Band minimum with Rashba spin–orbit coupling, in a hexagonal lattice with plane group p6

A spin-½ particle in the infinite plane has H = p² + 0.5 p₁σy − 0.5 p₂σx + V, where p₁ and p₂ are the components of −i∇ along ∇x and across it (on the side of ∇y), and

V = −0.3 C₁ + 0.1 C₂ + 0.1 C₃
C₁ = cos x + cos y + cos(x − y)
C₂ = cos(3x − y) + cos(2x − 3y) + cos(x + 2y)
C₃ = cos 3x + cos 3y + cos(3x − 3y)

The coordinates are the phases bᵢ·r of the cell's reciprocal basis, so ∇² = ∂x² + ∂x∂y + ∂y², with energies in units of ħ²b₁²/2m. Reciprocal vectors G = (h, j) have integer entries, and |G|² = h² + hj + j². Bound its least energy E₁ over all Bloch vectors.

Bounds are rounded outwards (lower ones down, upper ones up), and squared distances are rounded up. Percentages come from the printed numbers.

Term by term V ≥ −(0.3×3 + 0.1×3 + 0.1×3) = −1.5, and subdividing the cell proves V ≥ v = −0.834. First bound E₀, the least energy of p² + V, whose eigenfunction is positive and so fully symmetric.

function | t = p² | mean square
f₁ = 1 | 0 | 1
f₂ = cos x + cos y + cos(x − y) | 1 | 3/2
f₃ = cos(2x − y) + cos(x − 2y) + cos(x + y) | 3 | 3/2
f₄ = cos 2x + cos 2y + cos(2x − 2y) | 4 | 3/2
f₅ = cos(3x − y) + cos(2x − 3y) + cos(x + 2y) | 7 | 3/2
f₆ = cos(3x − 2y) + cos(2x + y) + cos(x − 3y) | 7 | 3/2
f₇ = cos 3x + cos 3y + cos(3x − 3y) | 9 | 3/2
f₈ = cos(4x − 2y) + cos(2x − 4y) + cos(2x + 2y) | 12 | 3/2
f₉ = cos(4x − y) + cos(3x − 4y) + cos(x + 3y) | 13 | 3/2
f₁₀ = cos(4x − 3y) + cos(3x + y) + cos(x − 4y) | 13 | 3/2
f₁₁ = cos 4x + cos 4y + cos(4x − 4y) | 16 | 3/2

C₁f₁ = f₂
C₂f₁ = f₅
C₃f₁ = f₇
Vf₁ = −0.3 f₂ + 0.1 f₅ + 0.1 f₇
C₁f₂ = (3/2) f₁ + f₂ + f₃ + (1/2) f₄
C₂f₂ = (1/2) f₃ + (1/2) f₄ + (1/2) f₆ + (1/2) f₇ + (1/2) f₈ + (1/2) f₉
C₃f₂ = (1/2) f₄ + (1/2) f₅ + (1/2) f₆ + (1/2) f₉ + (1/2) f₁₀ + (1/2) f₁₁
Vf₂ = −0.45 f₁ − 0.3 f₂ − 0.25 f₃ − 0.05 f₄ + 0.05 f₅ + 0.1 f₆ + 0.05 f₇ + 0.05 f₈ + 0.1 f₉ + 0.05 f₁₀ + 0.05 f₁₁

Orthogonal to f₁ and f₂, p² + V ≥ t + v ≥ 3 − 0.834 = 2.166. So E = −0.168 is a lower bound if the Schur complement of p² + V − E on f₁ and f₂ is nonnegative. Each other function lowers that by at most the product of its couplings over t + v − E, which leaves [[a, b], [b, c]], with
a = 0.168 − 0.015/6.334 − 0.015/8.334 ≥ 0.1638
c = 1.302 − 0.09375/2.334 − 0.00375/3.334 − 0.01875/6.334 − 0.00375/8.334 − 0.00375/11.334 − 0.01875/12.334 − 0.00375/15.334 ≥ 1.2552
|b| = |−0.45 − 0.0075/6.334 − 0.0075/8.334| ≤ 0.4521
As a > 0 and ac ≥ b², E₀ ≥ −0.168. From above, f₁ + u f₂ has energy (−0.9 u + 1.05 u²)/(1 + 1.5 u²), and u = 0.35 gives E₀ ≤ −0.157. More functions give −0.16534 ≤ E₀ ≤ −0.16533.

Without V the least energy is min [p² − 0.5 |p|] = −0.0625, so E₁ ≥ −0.8965. Multiplying the minimizing spinor plane wave by that eigenfunction gives E₁ ≤ E₀ − 0.0625 ≤ −0.2278. Completing squares, H = (p₁ + 0.25σy)² + (p₂ − 0.25σx)² − 0.125 + V. A gauge field, even a matrix one, can't bring the kinetic energy below that of the spinor's modulus, so this diamagnetic inequality gives E₁ ≥ E₀ − 0.125 ≥ −0.2904. Or give a share s of p² to the spin terms and the rest to V, and add the two parts' least energies. These rows include the best of s = 0.1, 0.2, …, 0.9:

s | spin part ≥ | lattice part ≥ | E₁ ≥
0.2 | −0.3125 | −0.2059 | −0.5184
0.4 | −0.1563 | −0.2647 | −0.4210
0.6 | −0.1042 | −0.3505 | −0.4547

V's symmetries, with the spin turned to match, and time reversal leave 1/6 of the zone, a triangle with corners Γ = (0, 0), K′ = (2/3, −1/3) and K = (1/3, 1/3). Keep 146 spinor waves, and use H ≥ p² − 0.5 |p| − 0.834 on the rest, with |p| ≥ |G| − max |k|, in a Schur complement at energy 0.4, to get a lower matrix. Cut the domain into cells, and let μ be the lower matrix's least eigenvalue at k, which is at most the lowest band there. For any point c, μ − |k − c|² is concave in k, so its least value at the corners bounds the whole cell. With rounded entries, eight triangles give E₁ ≥ −0.2721:

corners | μ there | c | squared distance to c | least difference
Γ, (1/6, −1/12), (1/6, 1/6) | −0.2170, −0.2438, −0.2512 | (0.17, 0.06) | 0.0427, 0.0211, 0.0111 | −0.2649
(1/6, −1/12), (1/3, −1/6), (1/6, 1/6) | −0.2438, −0.2512, −0.2512 | (0.25, 0) | 0.0209, 0.0209, 0.0209 | −0.2721
(1/6, 1/6), (1/4, 0), (1/3, 1/12) | −0.2512, −0.2511, −0.2432 | (0.22, 0.08) | 0.0058, 0.0049, 0.0133 | −0.2570
(1/6, 1/6), (1/3, 1/12), K | −0.2512, −0.2432, −0.2187 | (0.22, 0.22) | 0.0086, 0.0161, 0.0386 | −0.2598
(1/4, 0), (1/3, −1/6), (1/3, 1/12) | −0.2511, −0.2512, −0.2432 | (0.33, −0.06) | 0.0052, 0.0111, 0.0211 | −0.2643
(1/3, −1/6), (1/2, 0), (1/3, 1/12) | −0.2512, −0.2209, −0.2432 | (0.33, −0.06) | 0.0111, 0.0427, 0.0211 | −0.2643
(1/3, −1/6), K′, (1/2, 0) | −0.2512, −0.2187, −0.2209 | (0.44, −0.16) | 0.0122, 0.0422, 0.0388 | −0.2634
(1/3, 1/12), (1/2, 0), K | −0.2432, −0.2209, −0.2187 | (0.33, 0.16) | 0.0057, 0.0273, 0.0307 | −0.2494

Ritz's value at about (0.305, −0.152), found by the bisection below, gives E₁ ≤ −0.251423. The slack is the distance to the best upper bound, as a share of E₀ − E₁ ≈ 0.0861. Now bisect the worst cell repeatedly, each half keeping its parent's bound if that is better. Here the corner values and distances aren't rounded.

method | E₁ ≥ | slack | time
diamagnetic | −0.2904 | 45% | –
sharing, s = 0.4 | −0.4210 | 197% | –
one triangle | −0.3293 | 90% | 26 ms
eight triangles | −0.2720 | 24% | 0.3 s
30 triangles | −0.2539 | 2.9% | 1.0 s
120 triangles | −0.251502 | 0.092% | 4.5 s
500 triangles | −0.251426 | 0.0035% | 16 s

So −0.251426 ≤ E₁ ≤ −0.251423. At Γ the band is at least −0.2170, so the minimum isn't there. The spin terms gain between 1.37 and 1.38 times what they do without V. At other couplings:

spin–orbit terms times | E₀ − E₁ | without V | a near-best k
0.5 | [0.0211, 0.0212] | 0.0156 | (0.09, 0.05)
1 | [0.0860, 0.0861] | 0.0625 | (0.30, −0.15)
1.5 | [0.1982, 0.1983] | 0.1406 | (0.25, 0.25)